A wire network of four cells at flux 1/8 per square

· 1 2 ·
1 1 1 3
4 4 4 ·
4 · 4 ·

Equal digits mark the unit squares of one cell, and thin wires follow the cells' outlines. With f = 1/8 flux quanta per square, bound the lowest eigenvalue λ of (−i d/ds − a)², where a is the vector potential along a wire and junctions are Kirchhoff. In a superconductor, λ sets the Little–Parks shift of Tc.

Bounds are rounded outwards (lower ones down, upper ones up). Percentages come from the printed bounds.

From the picture's lower left corner, the junctions are at A(2, 4), B(3, 3), C(0, 2), D(3, 2). A ring of length P whose flux is δ from an integer costs at least (2πδ/P)². Share out each wire's kinetic energy among rings:

cells enclosed | wires | P | flux | level | share | share×level ≥
1 | AB′ AC BD CD | 10 | 1/2 | π²/100 | 1/6 | 0.0164
2 | AB AB′ | 4 | 1/8 | π²/256 | 1/2 | 0.0192
3 | BD BD′ | 4 | 1/8 | π²/256 | 2/3 | 0.0257
4 | CD CD′ | 12 | 5/8 | π²/256 | 2/3 | 0.0257
1, 2 | AB AC BD CD | 10 | 5/8 | 9π²/1600 | 1/6 | 0.0092
1, 2, 3, 4 | AB AC BD′ CD′ | 18 | 11/8 | π²/576 | 1/3 | 0.0057

No wire's shares may exceed 1 in all, and each wire collects share×level from every ring through it. The phase θ is for later.

wire | cells beside it | ℓ | θ = 2πf∫x dy | share used | cost per probability
AB | 2 | 2 | −3π/4 | 1 | 0.0192 + 0.0092 + 0.0057 = 0.0341
AB′ | 1, 2 | 2 | −π/2 | 2/3 | 0.0164 + 0.0192 = 0.0356
AC | 1 | 4 | −π/4 | 2/3 | 0.0164 + 0.0092 + 0.0057 = 0.0313
BD | 1, 3 | 1 | −3π/4 | 1 | 0.0164 + 0.0257 + 0.0092 = 0.0513
BD′ | 3 | 3 | −π | 1 | 0.0257 + 0.0057 = 0.0314
CD | 1, 4 | 3 | 0 | 1 | 0.0164 + 0.0257 + 0.0092 = 0.0513
CD′ | 4 | 9 | 5π/4 | 1 | 0.0257 + 0.0057 = 0.0314

The cheapest wire bounds the whole, so λ ≥ 0.0313, set by AC. From above, London's trial state has constant modulus. If its phase winds (1, 0, 0, 0) times around the cells, its loop currents 2πj obey Kirchhoff's equations, with lengths as resistances and winding − flux as the source:

10j₁ − 2j₂ − j₃ − 3j₄ = 1 − 1/2
−2j₁ + 4j₂ = −1/8
−j₁ + 4j₃ = −1/8
−3j₁ + 12j₄ = −5/8

Thus j = (12, −6, −9, −17)/384, and Σj×(right side) = 37/768. Times 4π², over the total length 24, this gives λ ≤ 0.07925. The windings (0, 0, 0, 1) give the next-lowest value, 0.08354.

Solving on each wire gives an exact count. The levels below k² number Σ⌊kℓ/π⌋ plus the negative pivots of the Hermitian matrix with diagonal Σ cot kℓ and off-diagonals −Σexp(iθ)/sin kℓ.

Here every kℓ is below π, so only the pivots count.

k | pivots, A to D | count
0.2446 | 4.43, 5.38, 0.511, 0.0037 | 0
0.2447 | 4.43, 5.38, 0.508, −0.0033 | 1

The count gives 0.059829 ≤ λ ≤ 0.059879. The rings reach 52% of that upper bound, and London's exceeds it by 32%.

The three methods at this and other fields:

flux f | rings' bound, best shares | λ | London's bound | windings
1/16 | 0.0208 | 0.0426 to 0.0427 | 0.0456 | (0, 0, 0, 0)
1/8 | 0.0325 | 0.059829 to 0.059879 | 0.0793 | (1, 0, 0, 0)
3/16 | 0.00904 | 0.0257 to 0.0258 | 0.0327 | (1, 0, 0, 1)
1/4 | 0.0297 | 0.0510 to 0.0511 | 0.0729 | (1, 0, 0, 1)
3/8 | 0.0179 | 0.0506 to 0.0507 | 0.131 | (2, 0, 0, 2)
1/2 | 0.0562 | 0.0727 to 0.0728 | 0.240 | (2, 0, 1, 3)